Choosing moments to bound the energy of indole in the Hubbard model

The molecule is C₈H₇N, with the SMILES c1ccc2[nH]ccc2c1. Its nine heavy atoms, numbered in that order, have one π orbital each, and the 10 bonds are 1–2–…–9, 1–9 and 4–8. The Hamiltonian is H = −t Σ hᵢⱼ + Σ εᵢnᵢ + U Σ nᵢ↑nᵢ↓, where hᵢⱼ = Σσ (c†ᵢσ cⱼσ + h.c.) hops along a bond. Here t = 1 and U = 2, so energies are in units of t. The site energy εᵢ is −2.5 on nitrogen 5, and 0 elsewhere.

E₀ is the lowest energy of this finite lattice model with 10 π electrons. Which of 12 families of constraints raise a lower bound on it most cheaply?

Bounds are rounded outwards (lower ones down, upper ones up), and in the table of candidates, shares between 1.5% and 2% are rounded down. Unless stated otherwise, gaps and percentages come from the printed numbers.

The Hückel levels are −3.269, −1.950, −1.356, −0.888, −0.615, 0.834, 1.123, 1.470 and 2.154, so 10 free electrons close a shell below a gap of 1.449, at a total of −16.16. With the interaction, the best determinant found gives E₀ ≤ −10.3540, and a Lanczos vector of spin 0 over 15,876 determinants gives E₀ ≤ −10.8875. Their difference, 0.5335, serves as the correlation energy.

A ground state makes the matrix ⟨A†B⟩ positive semidefinite for A, B in any list of operators, and has ⟨A†(Σnᵢ − 10)⟩ = 0, so the least ⟨H⟩ under these conditions is a lower bound. The first list has 1, cᵢσ, nᵢ, nᵢ↑nᵢ↓, cᵢ↑cᵢ↓, the spins Sᵢ and their adjoints. Averaging over spin rotations leaves 270 unknown moments, and the bound is −14.1551. No state has the optimal moments found. They make atom 4 empty, single and double with probabilities p₀ = 0.000, p₁ = 1.000 and p₂ = 0.000, for which Cauchy–Schwarz limits √(⟨h₃₄⟩² + ⟨h₄₅⟩² + ⟨h₄₈⟩²) to √(8p₁)(√p₀ + √p₂) = 0.00, yet they have √(1.235² + 0.684² + 1.149²) = 1.82.

At atom 4 the equations of motion are
  [c₄↑, H] = −c₃↑ − c₅↑ − c₈↑ + 2n₄↓c₄↑,
  [n₄↓c₄↑, H] = 2n₄↓c₄↑ − (n₄↓c₃↑ − S⁻₄c₃↓ + c†₃↓c₄↑c₄↓) − (n₄↓c₅↑ − S⁻₄c₅↓ + c†₅↓c₄↑c₄↓) − (n₄↓c₈↑ − S⁻₄c₈↓ + c†₈↓c₄↑c₄↓).
They suggest some of these 12 candidates, each taken together with adjoints, spin-rotated images and i ↔ j:
- Hubbard operators: nᵢ↓cᵢ↑ on the 9 atoms
- bond hops: c†ᵢσ cⱼσ′ on the 10 bonds
- bond pairs: cᵢσ cⱼσ′ on the 10 bonds
- spin-dressed electrons: Sᶻᵢcⱼ↑ + S⁻ᵢcⱼ↓ on the 10 bonds
- charge-dressed electrons: nᵢcⱼ↑ on the 10 bonds
- pair-dressed holes: c†ⱼ↓cᵢ↑cᵢ↓ on the 10 bonds
- electron triples: cᵢ↑cᵢ↓cⱼ↑ on the 10 bonds
- spin-dressed Hubbard operators: Sᶻᵢ(nⱼ↓ − ½)cⱼ↑ + S⁻ᵢ(nⱼ↑ − ½)cⱼ↓ on the 10 bonds
- distant spin dressings: Sᶻᵢcₖ↑ + S⁻ᵢcₖ↓ on the 13 pairs i, k two bonds apart
- distant hops: c†ᵢσ cₖσ′ on the 13 pairs i, k two bonds apart
- two-site density matrices: ρ ⪰ 0 on the 10 bonds
- three-site density matrices: ρ ⪰ 0 on the 13 connected triples

Each round tries every candidate left. The table gives the share of the remaining gap that it closes, and in brackets the moments that it adds. Of those that close at least 2% and a third of the round's largest share, the best per added moment is kept. A row ends when its family is kept, and too large means over 3500 moments. We stop after six rounds. Figures for sets whose bounds aren't printed use unrounded values.

candidate | round 1 | round 2 | round 3 | round 4 | round 5 | round 6
Hubbard operators | 92% (108) | 88% (78)
bond hops | 80% (397) | 71% (377) | 1.5% (377) | 5% (338) | 5% (338) | 5% (278)
bond pairs | 40% (180) | 24% (160) | <0.1% (160) | 0.1% (147) | 0% (147) | 0% (147)
spin-dressed electrons | 0% (337) | 45% (307) | 57% (447)
charge-dressed electrons | 54% (337) | 34% (307) | 26% (447) | 15% (716) | 9% (998) | too large
pair-dressed holes | 47% (314) | 26% (294) | 11% (434) | 11% (703) | 11% (985) | too large
electron triples | 0% (239) | 6% (219) | 0% (219) | 0% (206) | 0% (206) | 0% (206)
spin-dressed Hubbard operators | 0% (389) | 17% (359) | 27% (447) | 31% (651)
distant spin dressings | 0% (506) | 15% (506) | 23% (625) | 39% (977) | 54% (1348)
distant hops | 1.5% (556) | 15% (556) | 0% (530) | 1.9% (470) | 0.3% (470) | 1% (401)
two-site density matrices | 32% (30)
three-site density matrices | 72% (953) | 59% (923) | 20% (884) | 14% (741) | 16% (650) | 20% (546)

round | added | moments | largest block | seconds for the kept set | E₀ ≥ | gap/correlation energy
1 | two-site density matrices | 300 | 18 | 0.3 | −13.1063 | 416%
2 | Hubbard operators | 378 | 18 | 0.2 | −11.1605 | 51%
3 | spin-dressed electrons | 825 | 38 | 0.7 | −11.0052 | 22%
4 | spin-dressed Hubbard operators | 1476 | 58 | 3.3 | −10.9690 | 15%
5 | distant spin dressings | 2824 | 84 | 12 | −10.9253 | 7.1%
6 | three-site density matrices | 3370 | 84 | 24 | −10.9178 | 5.7%

The spin-dressed electrons work together with the two-site density matrices: they raise the bound by under 0.001 in round 1, but by 0.991 in round 2. Once the Hubbard operators are in, the gain from bond hops falls from 1.584 to 0.004. Leaving one family out of the final set multiplies its gap by 1.00 (two-site density matrices), 6.1 (Hubbard operators), 2.4 (spin-dressed electrons), 2.2 (spin-dressed Hubbard operators), 2.3 (distant spin dressings) and 1.25 (three-site density matrices).

Here are some uncertified moments of the optima found, beside the trial state's. Some spin correlations are left out.

moment | round 1 | round 2 | round 6 | trial state
⟨n₁⟩ | 1.008 | 1.032 | 1.027 | 1.027
⟨n₂⟩ | 1.027 | 1.028 | 1.022 | 1.022
⟨n₃⟩ | 1.010 | 1.035 | 1.032 | 1.031
⟨n₄⟩ | 1.045 | 1.013 | 1.009 | 1.007
⟨n₅⟩ | 1.759 | 1.733 | 1.738 | 1.739
⟨n₁↑n₁↓⟩ | 0.077 | 0.175 | 0.192 | 0.196
⟨n₂↑n₂↓⟩ | 0.085 | 0.169 | 0.189 | 0.193
⟨n₃↑n₃↓⟩ | 0.075 | 0.170 | 0.194 | 0.197
⟨n₄↑n₄↓⟩ | 0.085 | 0.170 | 0.197 | 0.200
⟨n₅↑n₅↓⟩ | 0.759 | 0.740 | 0.748 | 0.749
⟨h₁₂⟩ | 1.341 | 1.193 | 1.186 | 1.185
⟨h₁₉⟩ | 1.341 | 1.301 | 1.334 | 1.342
⟨h₂₃⟩ | 1.327 | 1.278 | 1.319 | 1.328
⟨h₃₄⟩ | 1.236 | 1.141 | 1.144 | 1.142
⟨h₄₅⟩ | 0.739 | 0.769 | 0.779 | 0.775
⟨S₁·S₂⟩ | – | – | −0.217 | −0.209
⟨S₁·S₉⟩ | – | – | −0.276 | −0.271
⟨S₂·S₃⟩ | – | – | −0.269 | −0.265
⟨S₃·S₄⟩ | – | – | −0.197 | −0.188

The mean occupations per one-electron orbital, each rounded on its own, are:

level | round 1 | round 2 | round 6 | trial state
−3.269 | 1.998 | 1.994 | 1.987 | 1.986
−1.950 | 1.995 | 1.979 | 1.969 | 1.966
−1.356 | 1.993 | 1.946 | 1.955 | 1.953
−0.888 | 1.995 | 1.895 | 1.934 | 1.944
−0.615 | 1.989 | 1.824 | 1.908 | 1.927
0.834 | 0.007 | 0.173 | 0.094 | 0.076
1.123 | 0.007 | 0.101 | 0.066 | 0.058
1.470 | 0.009 | 0.059 | 0.053 | 0.055
2.154 | 0.008 | 0.029 | 0.034 | 0.036

With the multipliers checked in interval arithmetic, the families kept give −10.9178 ≤ E₀ ≤ −10.8875.